Bounds on Be₂Li⁹⁺ (isosceles triangle with apex angle 120°, R = 0.5 bohr) carried over from other molecules

Two electrons move in the continuum around fixed nuclei: Be(1) and Be(2) are each a distance R from Li, at an angle of 120°, where R = 0.5. In atomic units Ĥ = h₁ + h₂ + 1/r₁₂, with h = −∇²/2 − 4/r_Be(1) − 3/r_Li − 4/r_Be(2). Energies omit the nuclear repulsion, 2·12/0.5 + 16/0.866 ≈ 66.48. The point group is C2v, with Be(1) at (0, 0.43, −0.07), Li at (0, 0, 0.18) and Be(2) at (0, −0.43, −0.07). How well do certified results for other charges and sizes bound the energy E of its lowest singlet and triplet, with no new integral?

Bounds are rounded outwards (lower ones down, upper ones up), with L/κ and its weighted sum rounded down and the cost of missing charge up. Percentages come from the printed numbers.

Let another molecule have the certified lower bound L, and fit on some of these centres when enlarged κ times. Scaling gives κT − ΣZ/r + 1/r₁₂ ≥ L/κ with its charges Z, where T is the kinetic energy. Averaging over equivalent placings shares those charges out. From a library of solved molecules of comparable charge and size, a linear program picks some, with weights w that use no more repulsion than Ĥ has (Σw ≤ 1), and leave a share t = 1 − Σwκ ≥ 0 of T. If charges totalling z are missing once w is rounded down, they and tT are bounded like a hydrogenic atom, which costs z²/t for singlets and 5z²/(8t) for triplets. Then E is at least Σ wL/κ less that cost. Each row names a molecule, its charges and the centres that it is put on, and κ is the first two centres' distance here over that in the molecule (rounded up if irrational).

singlets of diatomics | L | κ | Z at Be(1) | Z at Li | L/κ | w
NeO¹⁶⁺ (10, 8) on Li, Be(1) | −166.607 | 0.5/0.25 = 2 | 4 | 10 | −83.304 | 0.016
BBe⁷⁺ (5, 4) on Li, Be(1) | −37.206 | 0.5/0.6 = 5/6 | 2 | 5 | −44.648 | 0.443
C₂¹⁰⁺ (6, 6) on Be(1), Be(2) | −50.861 | 0.866025/0.8 ≈ 1.08254 | 6 | 0 | −46.984 | 0.462
ON¹³⁺ (8, 7) on Li, Be(1) | −99.721 | 0.5/0.4 = 1.25 | 3.5 | 8 | −79.777 | 0.077
weighted sum |  | 74816261/75000000 | 3.9915 | 2.991 | −48.9614 | 0.998

With z = 2·0.0085 + 0.009 and t = 183739/75000000, E ≥ −48.9614 − 0.2760 = −49.2374.

singlets of up to three centres | L | κ | Z at Be(1) | Z at Li | L/κ | w
Li₂He⁶⁺ (3, 2, 3) on Be(1), Li, Be(2) | −22.672 | 0.5/0.6 = 5/6 | 3 | 2 | −27.207 | 0.3
Li₂He⁶⁺ (3, 2, 3) on Be(1), Li, Be(2) | −16.755 | 0.5/1 = 0.5 | 3 | 2 | −33.510 | 0.1
Be₂H⁷⁺ (4, 1, 4) on Be(1), Li, Be(2) | −29.871 | 0.5/0.5 = 1 | 4 | 1 | −29.871 | 0.2
B₃¹³⁺ (5, 5, 5) on Be(1), Li, Be(2) | −74.656 | 0.5/0.4 = 1.25 | 5 | 5 | −59.725 | 0.4
weighted sum |  | 1 | 4 | 3 | −41.3773 | 1

No charge is missing, so E ≥ −41.3773. From above, the library's best singlet trial function for this shape, that of Li₂He⁶⁺ (3, 2, 3) on Be(1), Li, Be(2), with κ = 5/6, has T ≤ 9.355, 1/r₁₂ ≤ 1.627 and Σ1/r ≥ 4.045 at Be(1)/Be(2) and 4.689 at Li, so E ≤ 9.355/(5/6)² + (1.627 − 8·4.045 − 3·4.689)/(5/6) ≤ −40.288.

triplets of diatomics | L | κ | Z at Be(1) | Z at Li | L/κ | w
BeLi⁵⁺ (4, 3) on Li, Be(1) | −19.152 | 0.5/0.8 = 0.625 | 1.5 | 4 | −30.644 | 0.219
BBe⁷⁺ (5, 4) on Li, Be(1) | −32.201 | 0.5/0.6 = 5/6 | 2 | 5 | −38.642 | 0.424
C₂¹⁰⁺ (6, 6) on Be(1), Be(2) | −49.728 | 0.866025/0.8 ≈ 1.08254 | 6 | 0 | −45.937 | 0.013
O₂¹⁴⁺ (8, 8) on Be(1), Be(2) | −88.981 | 0.866025/0.6 ≈ 1.44338 | 8 | 0 | −61.648 | 0.342
weighted sum |  | 149687597/150000000 | 3.9905 | 2.996 | −44.7761 | 0.998

With z = 2·0.0095 + 0.004 and t = 312403/150000000, E ≥ −44.7761 − 0.1588 = −44.9349.

triplets of up to three centres | L | κ | Z at Be(1) | Z at Li | L/κ | w
Li₂He⁶⁺ (3, 2, 3) on Be(1), Li, Be(2) | −20.386 | 0.5/0.6 = 5/6 | 3 | 2 | −24.464 | 2/9
Li₃⁷⁺ (3, 3, 3) on Be(1), Li, Be(2) | −21.462 | 0.5/0.8 = 0.625 | 3 | 3 | −34.340 | 4/27
Be₂H⁷⁺ (4, 1, 4) on Be(1), Li, Be(2) | −27.696 | 0.5/0.5 = 1 | 4 | 1 | −27.696 | 7/27
B₃¹³⁺ (5, 5, 5) on Be(1), Li, Be(2) | −66.310 | 0.5/0.4 = 1.25 | 5 | 5 | −53.048 | 10/27
weighted sum |  | 1 | 4 | 3 | −37.3518 | 1

No charge is missing, so E ≥ −37.3518. From above, the library's best triplet trial function for this shape, that of Li₂He⁶⁺ (3, 2, 3) on Be(1), Li, Be(2), with κ = 5/6, has T ≤ 12.085, 1/r₁₂ ≤ 1.075 and Σ1/r ≥ 4.293 at Be(1)/Be(2) and 3.891 at Li, so E ≤ 12.085/(5/6)² + (1.075 − 8·4.293 − 3·3.891)/(5/6) ≤ −36.528.

Solving this system directly shows the losses. In brackets is each bound's distance from the direct upper bound, relative to the ionization energy (the ion's ground energy, from a separate trial function, less this level's upper bound: −21.387 + 40.543 = 19.156 for ¹A₁, −21.387 + 36.772 = 15.385 for ³B₂):

spin | direct enclosure | direct, without electron repulsion | carried lower bounds | carried upper bound
singlet | [−40.5438107, −40.5437779] | −42.782 (12%) | −49.2374 (45%), −41.3773 (4.4%) | −40.288 (1.3%)
triplet | [−36.7729872, −36.7729589] | −38.174 (9.1%) | −44.9349 (53%), −37.3518 (3.8%) | −36.528 (1.6%)

The carried bounds alone put the triplet at least 2.9362 above the singlet.